A lower bound worked in full for fluorodiazomethane (FCHNN), (4e, 4o)

The model geometry is planar Cs, with these bond lengths in Å: N1–N2 1.15; C–N2 1.28; C–F 1.33; C–H 1.08. Angles: N1–N2–C 180°, F–C–N2 119°, H–C–N2 121°. H is the Coulomb Hamiltonian of 4 electrons in the 4 natural orbitals of a ¹A′ CASSCF/cc-pVDZ solution, with 13 inner orbitals (11 a′, 2 a″) kept full.

Orbitals (Cs labels; main atomic weights):
1 (a′): σ(C–N2); N2 2p 38%, C 2p 29%, N2 2s 21%
2 (a″): mixed π; C 2p 57%, N2 2p 29%
3 (a″): π*(N1–N2, C–N2); N2 2p 39%, C 2p 39%
4 (a′): σ*(C–N2); C 2p 29%, N2 2s 27%, C 2s 26%

With E_pq = Σ_σ a†_pσ a_qσ, and leaving out the constant energy of the nuclei and inner orbitals, H = Σ h_pq E_pq + ½ Σ (pq|rs)(E_pq E_rs − δ_qr E_ps). The integrals below, rounded to whole millihartrees (mEh), define this finite model, whose lower bounds say nothing about the continuum. Those not related to them by permutation symmetry are zero.
h₁₁ = −2863, h₂₂ = −1892, h₃₃ = −1596, h₄₄ = −1570, h₁₄ = −42, h₂₃ = 13
(11|11) = 802, (22|22) = 472, (33|33) = 517, (44|44) = 746, (11|22) = 535, (11|33) = 544, (11|44) = 738, (22|33) = 478, (22|44) = 541, (33|44) = 561
(12|12) = 59, (13|13) = 26, (14|14) = 166, (23|23) = 149, (24|24) = 41, (34|34) = 55
(11|14) = 50, (11|23) = 22, (12|13) = 15, (12|24) = −9, (12|34) = 51, (13|24) = 27, (13|34) = 13, (14|22) = −12, (14|23) = 121, (14|33) = 22, (14|44) = −2, (22|23) = −34, (23|33) = −2, (23|44) = −26, (24|34) = −9

Enclose its lowest singlet energy E by a trial state and a certificate short enough to check.

Energy bounds are rounded outwards (lower ones down, upper ones up), and floors on eigenvalues and the certificate's constant are rounded down. Gaps come from the printed energies.

The determinant Φ with occupations |2200⟩ has E₀ = 2h₁₁ + 2h₂₂ + (11|11) + (22|22) + 4(11|22) − 2(12|12) = −6214. These orthogonal functions have its spin:
E₃₂²Φ/2, with coupling to Φ (23|23) = 149, lies −2h₂₂ + 2h₃₃ − (22|22) + (33|33) − 4(11|22) + 4(11|33) + 2(12|12) − 2(13|13) = 739 above it
E₃₂E₄₁Φ, with squared norm 4 and coupling to Φ −2(13|24) + 4(14|23) = 430
E₄₁²Φ/2, with coupling to Φ (14|14) = 166
E₃₁²E₄₂²Φ/4, with coupling to Φ 0
On Φ and these, H − E₀ has the lower triangle [0; 149, 739; 430, 382, 7658; 166, 0, 382, 2590; 0, 166, 430, 149, 3279]. The coefficients 1, −0.17, −0.04, −0.06, 0.02 give E ≤ −6214 − 55.8801/1.0393 ≤ −6267.76. Full CI, which is numerically exact, gives E ≤ −6271.756, so the correlation energy E₀ − E is 57.756 mEh.

On 4 electrons, H is a sum over pairs of K = (h + h′)/3 + v, where h and h′ act on the pair's two electrons and v is their repulsion. A singlet has on average 3 singlet and 3 triplet pairs. Each costs at least K's lowest eigenvalue for its spin (the D condition). The normalized pair 11 has 2×(−2863)/3 + 802 = −1106.7, and 12 has (−2863 − 1892)/3 + 535 ± 59. Here are K's blocks, as rounded lower triangles, each with a floor on its eigenvalues that was proved by exact elimination.
Singlet 11, 14, 22, 23, 33, 44: [−1106.7; 50.9, −573.7; 59.0, −12.7, −789.3; 21.2, 78.0, −42.0, −535.7; 26.0, 18.4, 149.0, 3.3, −547.0; 166.0, −22.6, 41.0, −12.7, 55.0, −300.7] ≥ −1152.8
Singlet 12, 13, 24, 34: [−991.0; 41.3, −916.3; −35.0, 172.0, −572.0; 148.0, 21.0, −30.7, −439.3] ≥ −1056.0
Triplet 12, 13, 24, 34: [−1109.0; 11.3, −968.3; 17.0, −70.0, −654.0; −94.0, 5.0, −12.7, −549.3] ≥ −1126.2
Triplet 14, 23: [−905.7; 24.0, −833.7] ≥ −913.0
So E ≥ −3×1152.8 − 3×1126.2 = −6837.0, a gap of 979% of the correlation energy.

Holes give the Q condition. The full shell has the Fock elements F₁₁ = −2863 + 802 + 2×535 − 59 + 2×544 − 26 + 2×738 − 166 = 1322, F₂₂ = −1892 + 472 + 2×535 − 59 + 2×478 − 149 + 2×541 − 41 = 1439, F₃₃ = −1596 + 517 + 2×544 − 26 + 2×478 − 149 + 2×561 − 55 = 1857, F₄₄ = −1570 + 746 + 2×738 − 166 + 2×541 − 41 + 2×561 − 55 = 2594, F₁₄ = 22 and F₂₃ = −37, and the energy tr(h + F) = −709. Its 4 holes have −F for h and the same repulsion, and form 3 singlet and 3 triplet pairs.
Singlet 11, 14, 22, 23, 33, 44: [−79.3; 60.3, −401.3; 59.0, −12.7, −487.3; 21.2, 78.0, −30.6, −471.7; 26.0, 18.4, 149.0, 14.6, −721.0; 166.0, −13.2, 41.0, −12.7, 55.0, −983.3] ≥ −1022.7
Singlet 12, 13, 24, 34: [−326.3; 49.3, −489.7; −28.3, 172.0, −762.3; 148.0, 27.7, −22.7, −867.7] ≥ −912.1
Triplet 12, 13, 24, 34: [−444.3; 19.3, −541.7; 10.3, −70.0, −844.3; −94.0, −1.7, −4.7, −977.7] ≥ −993.9
Triplet 14, 23: [−733.3; 24.0, −769.7] ≥ −781.7
So E ≥ −709 − 3×1022.7 − 3×993.9 = −6758.8, a gap of 843%.

Subtracting squares first does better. Let γ_pq = ⟨E_pq⟩ and Γ_pq,rs = Σ_στ ⟨a†_pσ a†_qτ a_sτ a_rσ⟩ = Γ_qp,sr = Γ_rs,pq in a real state, so that ⟨H⟩ = Σ h_pq γ_pq + ½ Σ (pr|qs) Γ_pq,rs. ‖B‖² is ⟨B†B⟩ summed over any spin components, P†_pq = a†_p↑a†_q↓ + a†_q↑a†_p↓ (one term if p = q), and T†_pq creates a normalized triplet pair.
s₁ = ‖T†₁₄‖² = 3 − 1.5γ₁₁ − 1.5γ₄₄ + 0.5Γ₁₄,₁₄ − 0.5Γ₁₄,₄₁
s₂ = ‖P†₂₂ + 0.99P†₁₁ + 0.2P†₃₃ + 0.12P†₄₄‖² = 2.0345 − 0.9801γ₁₁ − γ₂₂ − 0.04γ₃₃ − 0.0144γ₄₄ + 0.49005Γ₁₁,₁₁ + 0.5Γ₂₂,₂₂ + 0.02Γ₃₃,₃₃ + 0.0072Γ₄₄,₄₄ + 0.99Γ₁₁,₂₂ + 0.198Γ₁₁,₃₃ + 0.1188Γ₁₁,₄₄ + 0.2Γ₂₂,₃₃ + 0.12Γ₂₂,₄₄ + 0.024Γ₃₃,₄₄
s₃ = ‖E₁₄ + 0.41E₂₃ + 0.16E₃₂ + 0.11E₄₁‖² = 0.0121γ₁₁ + 0.0256γ₂₂ + 0.1681γ₃₃ + γ₄₄ + 1.0121Γ₁₄,₄₁ + 0.1937Γ₂₃,₃₂ + 0.22Γ₁₁,₄₄ + 0.4102Γ₁₂,₄₃ + 0.8552Γ₁₃,₄₂ + 0.1312Γ₂₂,₃₃
s₄ = ‖E₁₂ + 0.55E₄₃ − 0.25E₂₄‖² = γ₂₂ + 0.3025γ₃₃ + 0.0625γ₄₄ + Γ₁₂,₂₁ + 0.0625Γ₂₄,₄₂ + 0.3025Γ₃₄,₄₃ + 1.1Γ₁₃,₂₄ − 0.5Γ₁₄,₂₂ − 0.275Γ₂₃,₄₄
s₅ = ‖P†₁₁ + 0.23P†₁₄ + 0.07P†₄₄ + 0.06P†₂₃‖² = 1.1179 − 1.0529γ₁₁ − 0.0036γ₂₂ − 0.0036γ₃₃ − 0.0578γ₄₄ − 0.4922γ₁₄ + 0.5Γ₁₁,₁₁ + 0.0529Γ₁₄,₁₄ + 0.0529Γ₁₄,₄₁ + 0.0036Γ₂₃,₂₃ + 0.0036Γ₂₃,₃₂ + 0.00245Γ₄₄,₄₄ + 0.46Γ₁₁,₁₄ + 0.12Γ₁₁,₂₃ + 0.07Γ₁₁,₄₄ + 0.0276Γ₁₄,₂₃ + 0.0276Γ₁₄,₃₂ + 0.0322Γ₁₄,₄₄ + 0.0084Γ₂₃,₄₄
s₆ = ‖P†₂₂ − 0.49P†₂₃ + 0.2P†₃₃‖² = 1.5202 − 1.2401γ₂₂ − 0.2801γ₃₃ + 1.176γ₂₃ + 0.5Γ₂₂,₂₂ + 0.2401Γ₂₃,₂₃ + 0.2401Γ₂₃,₃₂ + 0.02Γ₃₃,₃₃ − 0.98Γ₂₂,₂₃ + 0.2Γ₂₂,₃₃ − 0.196Γ₂₃,₃₃
s₇ = ‖P†₁₂ + 0.14P†₁₃ + 0.11P†₃₄‖² = 2.0634 − 1.0196γ₁₁ − γ₂₂ − 0.0317γ₃₃ − 0.0121γ₄₄ − 0.0308γ₁₄ − 0.28γ₂₃ + Γ₁₂,₁₂ + Γ₁₂,₂₁ + 0.0196Γ₁₃,₁₃ + 0.0196Γ₁₃,₃₁ + 0.0121Γ₃₄,₃₄ + 0.0121Γ₃₄,₄₃ + 0.28Γ₁₂,₁₃ + 0.28Γ₁₂,₃₁ + 0.22Γ₁₂,₃₄ + 0.22Γ₁₂,₄₃ + 0.0308Γ₁₃,₃₄ + 0.0308Γ₁₃,₄₃
s₈ = ‖E₁₃ + 0.64E₂₄ + 0.04E₃₁‖² = 0.0016γ₁₁ + γ₃₃ + 0.4096γ₄₄ + 1.0016Γ₁₃,₃₁ + 0.4096Γ₂₄,₄₂ + 0.08Γ₁₁,₃₃ + 0.0512Γ₁₂,₃₄ + 1.28Γ₁₄,₃₂
s₉ = ‖E₂₃ − 0.44E₁₄ + 0.14E₃₂ + 0.05E₄₁‖² = 0.0025γ₁₁ + 0.0196γ₂₂ + γ₃₃ + 0.1936γ₄₄ + 0.1961Γ₁₄,₄₁ + 1.0196Γ₂₃,₃₂ − 0.044Γ₁₁,₄₄ − 0.0232Γ₁₂,₄₃ − 0.866Γ₁₃,₄₂ + 0.28Γ₂₂,₃₃
s₁₀ = ‖P†₁₁ − 0.97P†₂₂ − 0.15P†₃₃ + 0.04P†₄₄‖² = 1.965 − γ₁₁ − 0.9409γ₂₂ − 0.0225γ₃₃ − 0.0016γ₄₄ + 0.5Γ₁₁,₁₁ + 0.47045Γ₂₂,₂₂ + 0.01125Γ₃₃,₃₃ + 0.0008Γ₄₄,₄₄ − 0.97Γ₁₁,₂₂ − 0.15Γ₁₁,₃₃ + 0.04Γ₁₁,₄₄ + 0.1455Γ₂₂,₃₃ − 0.0388Γ₂₂,₄₄ − 0.006Γ₃₃,₄₄

In ⟨H⟩ − 338.2s₁ − 79s₂ − 480s₃ − 44s₄ − 243s₅ − 86.3s₆ − 89.3s₇ − 106.2s₈ − 124s₉ − 23s₁₀, these coefficients change:
constant: −3×338.2 − 2.0345×79 − 1.1179×243 − 1.5202×86.3 − 2.0634×89.3 − 1.965×23 ≥ −1807.63
γ₁₁: −2863 + 1.5×338.2 + 0.9801×79 − 0.0121×480 + 1.0529×243 + 1.0196×89.3 − 0.0016×106.2 − 0.0025×124 + 23 ≈ −1914.66
γ₂₂: −1892 + 79 − 0.0256×480 − 44 + 0.0036×243 + 1.2401×86.3 + 89.3 − 0.0196×124 + 0.9409×23 ≈ −1652.88
γ₃₃: −1596 + 0.04×79 − 0.1681×480 − 0.3025×44 + 0.0036×243 + 0.2801×86.3 + 0.0317×89.3 − 106.2 − 124 + 0.0225×23 ≈ −1888.64
γ₄₄: −1570 + 1.5×338.2 + 0.0144×79 − 480 − 0.0625×44 + 0.0578×243 + 0.0121×89.3 − 0.4096×106.2 − 0.1936×124 + 0.0016×23 ≈ −1596.66
γ₁₄: −84 + 0.4922×243 + 0.0308×89.3 ≈ 38.36
γ₂₃: 26 − 1.176×86.3 + 0.28×89.3 ≈ −50.48
Γ₁₁,₁₁: 401 − 0.49005×79 − 0.5×243 − 0.5×23 ≈ 229.29
Γ₁₂,₁₂: 535 − 89.3 = 445.7
Γ₁₂,₂₁: 59 − 44 − 89.3 = −74.3
Γ₁₃,₁₃: 544 − 0.0196×89.3 ≈ 542.25
Γ₁₃,₃₁: 26 − 0.0196×89.3 − 1.0016×106.2 ≈ −82.12
Γ₁₄,₁₄: 738 − 0.5×338.2 − 0.0529×243 ≈ 556.05
Γ₁₄,₄₁: 166 + 0.5×338.2 − 1.0121×480 − 0.0529×243 − 0.1961×124 ≈ −187.88
Γ₂₂,₂₂: 236 − 0.5×79 − 0.5×86.3 − 0.47045×23 ≈ 142.53
Γ₂₃,₂₃: 478 − 0.0036×243 − 0.2401×86.3 ≈ 456.4
Γ₂₃,₃₂: 149 − 0.1937×480 − 0.0036×243 − 0.2401×86.3 − 1.0196×124 ≈ −92
Γ₂₄,₄₂: 41 − 0.0625×44 − 0.4096×106.2 ≈ −5.25
Γ₃₃,₃₃: 258.5 − 0.02×79 − 0.02×86.3 − 0.01125×23 ≈ 254.94
Γ₃₄,₃₄: 561 − 0.0121×89.3 ≈ 559.92
Γ₃₄,₄₃: 55 − 0.3025×44 − 0.0121×89.3 ≈ 40.61
Γ₄₄,₄₄: 373 − 0.0072×79 − 0.00245×243 − 0.0008×23 ≈ 371.82
Γ₁₁,₁₄: 100 − 0.46×243 = −11.78
Γ₁₁,₂₂: 59 − 0.99×79 + 0.97×23 = 3.1
Γ₁₁,₂₃: 30 − 0.12×243 = 0.84
Γ₁₁,₃₃: 26 − 0.198×79 − 0.08×106.2 + 0.15×23 ≈ 5.31
Γ₁₁,₄₄: 166 − 0.1188×79 − 0.22×480 − 0.07×243 + 0.044×124 − 0.04×23 ≈ 38.54
Γ₁₂,₁₃: 44 − 0.28×89.3 ≈ 19
Γ₁₂,₃₁: 30 − 0.28×89.3 ≈ 5
Γ₁₂,₃₄: 54 − 0.22×89.3 − 0.0512×106.2 ≈ 28.92
Γ₁₂,₄₃: 242 − 0.4102×480 − 0.22×89.3 + 0.0232×124 ≈ 28.33
Γ₁₃,₂₄: 102 − 1.1×44 = 53.6
Γ₁₃,₃₄: 26 − 0.0308×89.3 ≈ 23.25
Γ₁₃,₄₂: 242 − 0.8552×480 + 0.866×124 ≈ −61.11
Γ₁₃,₄₃: 44 − 0.0308×89.3 ≈ 41.25
Γ₁₄,₂₂: −18 + 0.5×44 = 4
Γ₁₄,₂₃: 102 − 0.0276×243 ≈ 95.29
Γ₁₄,₃₂: 54 − 0.0276×243 − 1.28×106.2 ≈ −88.64
Γ₁₄,₄₄: −4 − 0.0322×243 ≈ −11.82
Γ₂₂,₂₃: −68 + 0.98×86.3 ≈ 16.57
Γ₂₂,₃₃: 149 − 0.2×79 − 0.1312×480 − 0.2×86.3 − 0.28×124 − 0.1455×23 ≈ 14.9
Γ₂₂,₄₄: 41 − 0.12×79 + 0.0388×23 ≈ 32.41
Γ₂₃,₃₃: −4 + 0.196×86.3 ≈ 12.91
Γ₂₃,₄₄: −18 + 0.275×44 − 0.0084×243 ≈ −7.94
Γ₃₃,₄₄: 55 − 0.024×79 + 0.006×23 ≈ 53.24
Sharing each, unrounded, among its equal moments gives new integrals, and a new K.
Singlet 11, 14, 22, 23, 33, 44: [−817.86; 0.71, −802.27; 3.10, 2.83, −816.86; 0.59, 3.33, −0.18, −816.11; 5.31, 18.38, 14.90, −2.77, −749.22; 38.54, 0.68, 32.41, −5.62, 53.24, −320.80] ≥ −821.33
Singlet 12, 13, 24, 34: [−817.78; 3.58, −807.64; −14.61, −3.76, −547.43; 28.63, 38.64, −43.41, −561.24] ≥ −821.34
Triplet 12, 13, 24, 34: [−669.18; −1.41, −643.40; −3.39, 57.36, −536.93; 0.29, −15.39, −25.41, −642.46] ≥ −669.28
Triplet 14, 23: [−426.51; 91.97, −632.10] ≥ −667.24
So E ≥ −1807.63 − 3×821.34 − 3×669.28 = −6279.49, a gap of 13%, and with the short trial state −6279.49 ≤ E ≤ −6267.76.

What each square buys, with the weights optimized afresh each time:
square | E ≥ with those up to it | E ≥ with all but it
s₁ | −6547 | −6503
s₂ | −6454.7 | −6385.3
s₃ | −6372.1 | −6397.3
s₄ | −6357.0 | −6288.5
s₅ | −6326.9 | −6312.2
s₆ | −6304.9 | −6318.9
s₇ | −6290.6 | −6304.2
s₈ | −6287.4 | −6289.0
s₉ | −6282.5 | −6287.4
s₁₀ | −6278.7 | −6282.5

A semidefinite program over all squares of aa, a†a† and a†a (DQG) certifies −6273.143 (a gap of 2.4%, in 0.01 s). Adding T1 and T2′, the sums of two squares of cubic operators whose three-electron terms cancel, gives −6271.759 (a gap of 0.0052%, in 0.04 s).